Is there a complete gap above band 2 of a body-centred tetragonal lattice with space group I4₁/amd?

An atom in the infinite continuum has H = −∇² + V with

V = (cos x cos z − sin y sin z).

The coordinates are the phases bᵢ·r of the conventional cell's reciprocal basis, so ∇² = ∂x² + ∂y² + 0.25∂z², with energies in units of ħ²b₁²/2m. Reciprocal vectors G = (h, j, l) have integer entries with h + j + l even, and |G|² = h² + j² + 0.25l². Bound Δ = min E₃(k) − max E₂(k), over the whole Brillouin zone of the primitive cell.

Bounds are rounded outwards (lower ones down, upper ones up), and squared distances are rounded up. Percentages and bounds on Δ come from the printed numbers, unless marked “before rounding” or “by slope”.

Term by term V ≥ −(1×2) = −2, and subdividing the cell proves V ≥ v = −1.42. Treated as separate oscillators (uncertified), the wells give Δ ≈ 0.84.

well at (in units of π) | per primitive cell | V | curvatures κ | quanta √(2κ) | lowest level
(0, 1/2, 3/4) | 2 | −1.41 | 0.354, 0.707, 0.707 | 0.841, 1.19, 1.19 | 0.20

Symmetry and time reversal leave 1/16 of the zone, a polyhedron with corners Γ = (0, 0, 0), (0, 0, 1), (5/8, 0, 0), (3/8, 0, 1), (1/2, 1/2, 0), (5/8, 3/8, 0), (3/8, 3/8, 1) and (1/2, 1/2, 1/2), where |k|² ≤ 9/16. Plane waves up to a cutoff give upper bounds. On the rest H(k) ≥ d(G) = (|G| − |k|max)² − 1.42. If every d exceeds 0.9, subtracting Σ V|G⟩⟨G|V/(d − 0.9) over them (Schur) gives a lower matrix, whose levels below 0.9 are lower bounds at every k. Where a coarse search puts the edges, the two matrices give:

G² up to | waves | least d | E₂ at Γ | E₃ at (5/8, 0, 0)
3.25 | 31 | (√4 − 0.750)² − 1.42 ≈ 0.1 | ≤ 0.4223, no lower bound | ≤ 0.4995, no lower bound
6 | 69 | (√7.25 − 0.750)² − 1.42 ≈ 2.4 | [0.40641, 0.40742] | [0.4376, 0.4418]
10 | 131 | (√11 − 0.750)² − 1.42 ≈ 5.2 | [0.407124, 0.407181] | [0.44003, 0.44017]
16 | 265 | (√17 − 0.750)² − 1.42 ≈ 10.0 | [0.4071572, 0.4071574] | [0.4400875, 0.4400895]

With 265 waves, the symmetry points and corners show that Δ ≤ 0.4401 − 0.4071 = 0.033:

k | levels for V = 0 | lower bands, roughly | E₂ | E₃
Γ | 0, 1 (×2) | −0.340 | [0.4071, 0.4072] | [0.5288, 0.5289]
(0, 0, 1) | 1/4 (×2), 1 (×4) | −0.129 | [−0.1290, −0.1289] | [0.7769, 0.7770]
(1/2, 0, 1/2) | 5/16 (×2), 13/16 (×2) | −0.193 | [0.0758, 0.0759] | [0.5184, 0.5185]
(1/2, 1/2, 0) | 1/2 (×2), 3/4 (×4) | −0.021 | [−0.0211, −0.0210] | [0.4977, 0.4978]
(1/2, 1/2, 1/2) | 9/16 (×4) | −0.021 | [−0.0207, −0.0206] | [0.4865, 0.4866]
(5/8, 0, 0) | 0.39 (×3) | −0.152 | [−0.0032, −0.0031] | [0.4400, 0.4401]
(5/8, 3/8, 0) | 17/32 (×4) | −0.038 | [−0.0376, −0.0375] | [0.5010, 0.5011]

In between, use that H(k) − |k|² is affine in k. Cut the domain into five cells and freeze the two lowest states of each centre. Their top Ritz value is at least E₂ and convex in k, so the corners prove E₂ ≤ 0.8135:

corners | top Ritz value there
Γ, (0, 0, 1), (3/8, 0, 1), (3/8, 3/8, 1) | 0.5142, −0.0724, 0.0150, 0.0914
Γ, (1/2, 1/2, 0), (5/8, 3/8, 0), (1/2, 1/2, 1/2) | 0.8135, 0.0312, 0.0421, 0.0603
Γ, (5/8, 0, 0), (3/8, 0, 1), (3/8, 3/8, 1) | 0.5934, 0.3643, 0.0624, 0.1351
Γ, (5/8, 0, 0), (3/8, 3/8, 1), (1/2, 1/2, 1/2) | 0.6591, 0.2984, 0.1162, 0.1237
Γ, (5/8, 0, 0), (5/8, 3/8, 0), (1/2, 1/2, 1/2) | 0.7557, 0.1172, 0.0412, 0.1644

For E₃, cut the domain afresh, and in each cell add to the lower matrix a large multiple of the projector on the centre's two lowest states. That has rank two, so the least eigenvalue μ is still at most E₃. For any point c, μ − |k − c|² is concave in k, so its least value at the corners bounds the whole cell. With rounded entries this gives E₃ ≥ 0.1613:

corners | μ there | c | squared distance to c | least difference
Γ, (0, 0, 1), (3/8, 0, 1), (3/8, 3/8, 1) | 0.4716, 0.7345, 0.3957, 0.3973 | (0.22, 0.19, 0.6) | 0.1745, 0.1245, 0.1002, 0.0983 | 0.2955
Γ, (1/2, 1/2, 0), (5/8, 3/8, 0), (1/2, 1/2, 1/2) | 0.5229, 0.4777, 0.4417, 0.4188 | (0.32, 0.29, 0.25) | 0.2022, 0.0922, 0.1159, 0.0922 | 0.3207
Γ, (5/8, 0, 0), (3/8, 0, 1), (3/8, 3/8, 1) | 0.4822, 0.2153, 0.3888, 0.3674 | (0.53, 0.12, 0.32) | 0.3209, 0.0491, 0.1541, 0.2047 | 0.1613
Γ, (5/8, 0, 0), (3/8, 3/8, 1), (1/2, 1/2, 1/2) | 0.4939, 0.2675, 0.3834, 0.3902 | (0.49, 0.13, 0.35) | 0.2877, 0.0658, 0.1789, 0.1427 | 0.2017
Γ, (5/8, 0, 0), (5/8, 3/8, 0), (1/2, 1/2, 1/2) | 0.5164, 0.3774, 0.4574, 0.3594 | (0.42, 0.24, 0.24) | 0.2484, 0.1141, 0.0747, 0.0909 | 0.2633

Conversely, E₂ ≥ 0.4071572 at Γ and E₃ ≤ 0.4268228 at about (0.543, 0, 0.0002), found by the bisection below, so Δ ≤ 0.0196656. The slack is the distance to that, as a share of its size. Now bisect the worst cell repeatedly, each half keeping its parent's bound if that is better. Here the corner values and distances aren't rounded. For comparison, the last column uses only that √(E + 1.42) has slope at most 1 in k, with at least as many cells.

cells | max E₂ ≤ | min E₃ ≥ | Δ ≥ | slack | time | Δ ≥, by slope
5 + 5 | 0.8135 | 0.1650 | −0.6485 | 3398% | 0.2 s | −2.4306
8 + 8 | 0.6960 | 0.2031 | −0.4929 | 2606% | 0.5 s | −2.0500
40 + 40 | 0.4445 | 0.3807 | −0.0638 | 424% | 2.8 s | −1.0279
200 + 200 | 0.4075 | 0.4257 | 0.0182 | 7.5% | 15 s | −0.4545
800 + 800 | 0.4071574 | 0.4268211 | 0.0196637 | 0.0097% | 65 s | −0.2097

So 0.0196637 ≤ Δ ≤ 0.0196656, and the gap is complete. Before rounding, the cutoff's uncertainty in the two levels behind the upper bound makes up nearly all of this interval. Discarding the cells whose bounds rule them out puts the maximum within 0.0011 of Γ and the minimum within 0.016 of (0.543, 0, 0), up to symmetry, so the gap is indirect. The symmetry points and corners alone overestimate Δ by at least 0.44 − 0.4072 − 0.01967 = 0.01313. The oscillator estimate is about 43 times the gap.

The same proof at other depths gives:

V scaled by | max E₂ | min E₃ | Δ
0.25 | [0.9377, 0.9394] | [0.4579, 0.4612] | [−0.4815, −0.4765]
0.5 | [0.7938, 0.7961] | [0.4924, 0.4932] | [−0.3037, −0.3006]
0.75 | [0.6112, 0.6121] | [0.4825, 0.4829] | [−0.1296, −0.1283]
1 | [0.4071572, 0.4071574] | [0.4268211, 0.4268228] | [0.0196637, 0.0196656]

The gap opens between 0.75 and 1 times this depth.